Envelope bounds from Coulomb and oscillator tangents

(a) A particle in three dimensions has H = −∇² + V with V = 4r^(3/2) + √(r² + 1)/2 (ħ²/2m = 1). E(n, ℓ) is the level with n radial nodes and angular momentum ℓ. Enclose E(0, 0), E(0, 4) and E(1, 0).
(b) As in (a), with V = 4r^(3/2) + √(r² + 1).
(c) As in (a), with V = 4r^(3/2) + 2√(r² + 1).

Bounds are rounded outwards (lower ones down, upper ones up). Percentage gaps come from the rounded numbers as printed.

(a) Here V′ = 6√r + r/(2√(r² + 1)), and
  (r²V′)′ = r²(2r² + 3)/(2(r² + 1)^(3/2)) + 15r^(3/2) ≥ 0
  (V′/r)′ = −r/(2(r² + 1)^(3/2)) − 3/r^(3/2) ≤ 0
So V is convex in −1/r and concave in r². It lies above each tangent A − Z/r, with levels A − Z²/(2n + 2ℓ + 2)², and below each tangent B + ω²r², with levels B + ω(4n + 2ℓ + 3).

E(0, 0). The best Coulomb contact solves r³V′ = 2, near r = 0.719. At r = 25/36, Z = r²V′ = 3125/1296 + 15625√1921/4979232 and A = V + rV′ = 625/108 + 1273√1921/69156, so E ≥ 625/108 + 1273√1921/69156 − (3125/2592 + 15625√1921/9958464)² > 4.96. For the oscillator r³V′ = 9/2 near 0.906. At r = 1, ω² = V′/(2r) = 3 + √2/8 and B = V − rV′/2 = 1 + 3√2/8, so E ≤ 1 + 3√2/8 + 3√(3 + √2/8) < 6.88.

E(0, 4). The best Coulomb contact solves r³V′ = 50, near r = 1.81. At r = 16/9, Z = r²V′ = 2048/81 + 2048√337/27297 and A = V + rV′ = 640/27 + 593√337/6066, so E ≥ 640/27 + 593√337/6066 − (1024/405 + 1024√337/136485)² > 18.39. For the oscillator r³V′ = 121/2 near 1.91. At r = 49/25, ω² = V′/(2r) = 15/7 + 25√3026/12104 and B = V − rV′/2 = 343/125 + 3651√3026/302600, so E ≤ 343/125 + 3651√3026/302600 + 11√(15/7 + 25√3026/12104) < 19.94.

E(1, 0). The best Coulomb contact solves r³V′ = 8, near r = 1.07. At r = 1, Z = r²V′ = 6 + √2/4 and A = V + rV′ = 10 + 3√2/4, so E ≥ 10 + 3√2/4 − (3/2 + √2/16)² > 8.53. For the oscillator r³V′ = 49/2 near 1.47. At r = 25/16, ω² = V′/(2r) = 12/5 + 4√881/881 and B = V − rV′/2 = 125/64 + 1137√881/56384, so E ≤ 125/64 + 1137√881/56384 + 7√(12/5 + 4√881/881) < 13.70.

The bounds, and their gap as a share of the state's kinetic energy, are
level | lower | upper | numerical (uncertified) | kinetic energy (uncertified) | gap
E(0, 0) | 4.96 | 6.88 | 6.652 | 2.65 | 72%
E(0, 4) | 18.39 | 19.94 | 19.732 | 8.24 | 19%
E(1, 0) | 8.53 | 13.70 | 13.209 | 5.45 | 95%

(b) Here V′ = 6√r + r/√(r² + 1), and
  (r²V′)′ = r²(2r² + 3)/(r² + 1)^(3/2) + 15r^(3/2) ≥ 0
  (V′/r)′ = −r/(r² + 1)^(3/2) − 3/r^(3/2) ≤ 0
So V is convex in −1/r and concave in r².

E(0, 0). The best Coulomb contact solves r³V′ = 2, near r = 0.708. At r = 25/36, Z = r²V′ = 3125/1296 + 15625√1921/2489616 and A = V + rV′ = 625/108 + 1273√1921/34578, so E ≥ 625/108 + 1273√1921/34578 − (3125/2592 + 15625√1921/4979232)² > 5.59. For the oscillator r³V′ = 9/2 near 0.892. At r = 81/100, ω² = V′/(2r) = 10/3 + 50√16561/16561 and B = V − rV′/2 = 729/1000 + 26561√16561/3312200, so E ≤ 729/1000 + 26561√16561/3312200 + 3√(10/3 + 50√16561/16561) < 7.55.

E(0, 4). The best Coulomb contact solves r³V′ = 50, near r = 1.78. At r = 16/9, Z = r²V′ = 2048/81 + 4096√337/27297 and A = V + rV′ = 640/27 + 593√337/3033, so E ≥ 640/27 + 593√337/3033 − (1024/405 + 2048√337/136485)² > 19.43. For the oscillator r³V′ = 121/2 near 1.88. At r = 16/9, ω² = V′/(2r) = 9/4 + 9√337/674 and B = V − rV′/2 = 64/27 + 209√337/3033, so E ≤ 64/27 + 209√337/3033 + 11√(9/4 + 9√337/674) < 21.02.

E(1, 0). The best Coulomb contact solves r³V′ = 8, near r = 1.05. At r = 1, Z = r²V′ = 6 + √2/2 and A = V + rV′ = 10 + 3√2/2, so E ≥ 10 + 3√2/2 − (3/2 + √2/8)² > 9.30. For the oscillator r³V′ = 49/2 near 1.45. At r = 25/16, ω² = V′/(2r) = 12/5 + 8√881/881 and B = V − rV′/2 = 125/64 + 1137√881/28192, so E ≤ 125/64 + 1137√881/28192 + 7√(12/5 + 8√881/881) < 14.59.

The bounds, and their gap as a share of the state's kinetic energy, are
level | lower | upper | numerical (uncertified) | kinetic energy (uncertified) | gap
E(0, 0) | 5.59 | 7.55 | 7.319 | 2.73 | 72%
E(0, 4) | 19.43 | 21.02 | 20.792 | 8.47 | 19%
E(1, 0) | 9.30 | 14.59 | 14.076 | 5.61 | 94%

(c) Here V′ = 6√r + 2r/√(r² + 1), and
  (r²V′)′ = 2r²(2r² + 3)/(r² + 1)^(3/2) + 15r^(3/2) ≥ 0
  (V′/r)′ = −2r/(r² + 1)^(3/2) − 3/r^(3/2) ≤ 0
So V is convex in −1/r and concave in r².

E(0, 0). The best Coulomb contact solves r³V′ = 2, near r = 0.689. At r = 16/25, Z = r²V′ = 6144/3125 + 8192√881/550625 and A = V + rV′ = 128/25 + 2274√881/22025, so E ≥ 128/25 + 2274√881/22025 − (3072/3125 + 4096√881/550625)² > 6.73. For the oscillator r³V′ = 9/2 near 0.867. At r = 81/100, ω² = V′/(2r) = 10/3 + 100√16561/16561 and B = V − rV′/2 = 729/1000 + 26561√16561/1656100, so E ≤ 729/1000 + 26561√16561/1656100 + 3√(10/3 + 100√16561/16561) < 8.88.

E(0, 4). The best Coulomb contact solves r³V′ = 50, near r = 1.73. At r = 16/9, Z = r²V′ = 2048/81 + 8192√337/27297 and A = V + rV′ = 640/27 + 1186√337/3033, so E ≥ 640/27 + 1186√337/3033 − (1024/405 + 4096√337/136485)² > 21.39. For the oscillator r³V′ = 121/2 near 1.83. At r = 16/9, ω² = V′/(2r) = 9/4 + 9√337/337 and B = V − rV′/2 = 64/27 + 418√337/3033, so E ≤ 64/27 + 418√337/3033 + 11√(9/4 + 9√337/337) < 23.11.

E(1, 0). The best Coulomb contact solves r³V′ = 8, near r = 1.02. At r = 1, Z = r²V′ = 6 + √2 and A = V + rV′ = 10 + 3√2, so E ≥ 10 + 3√2 − (3/2 + √2/4)² > 10.80. For the oscillator r³V′ = 49/2 near 1.41. At r = 36/25, ω² = V′/(2r) = 5/2 + 25√1921/1921 and B = V − rV′/2 = 216/125 + 2546√1921/48025, so E ≤ 216/125 + 2546√1921/48025 + 7√(5/2 + 25√1921/1921) < 16.32.

The bounds, and their gap as a share of the state's kinetic energy, are
level | lower | upper | numerical (uncertified) | kinetic energy (uncertified) | gap
E(0, 0) | 6.73 | 8.88 | 8.642 | 2.88 | 75%
E(0, 4) | 21.39 | 23.11 | 22.879 | 8.93 | 19%
E(1, 0) | 10.80 | 16.32 | 15.787 | 5.92 | 93%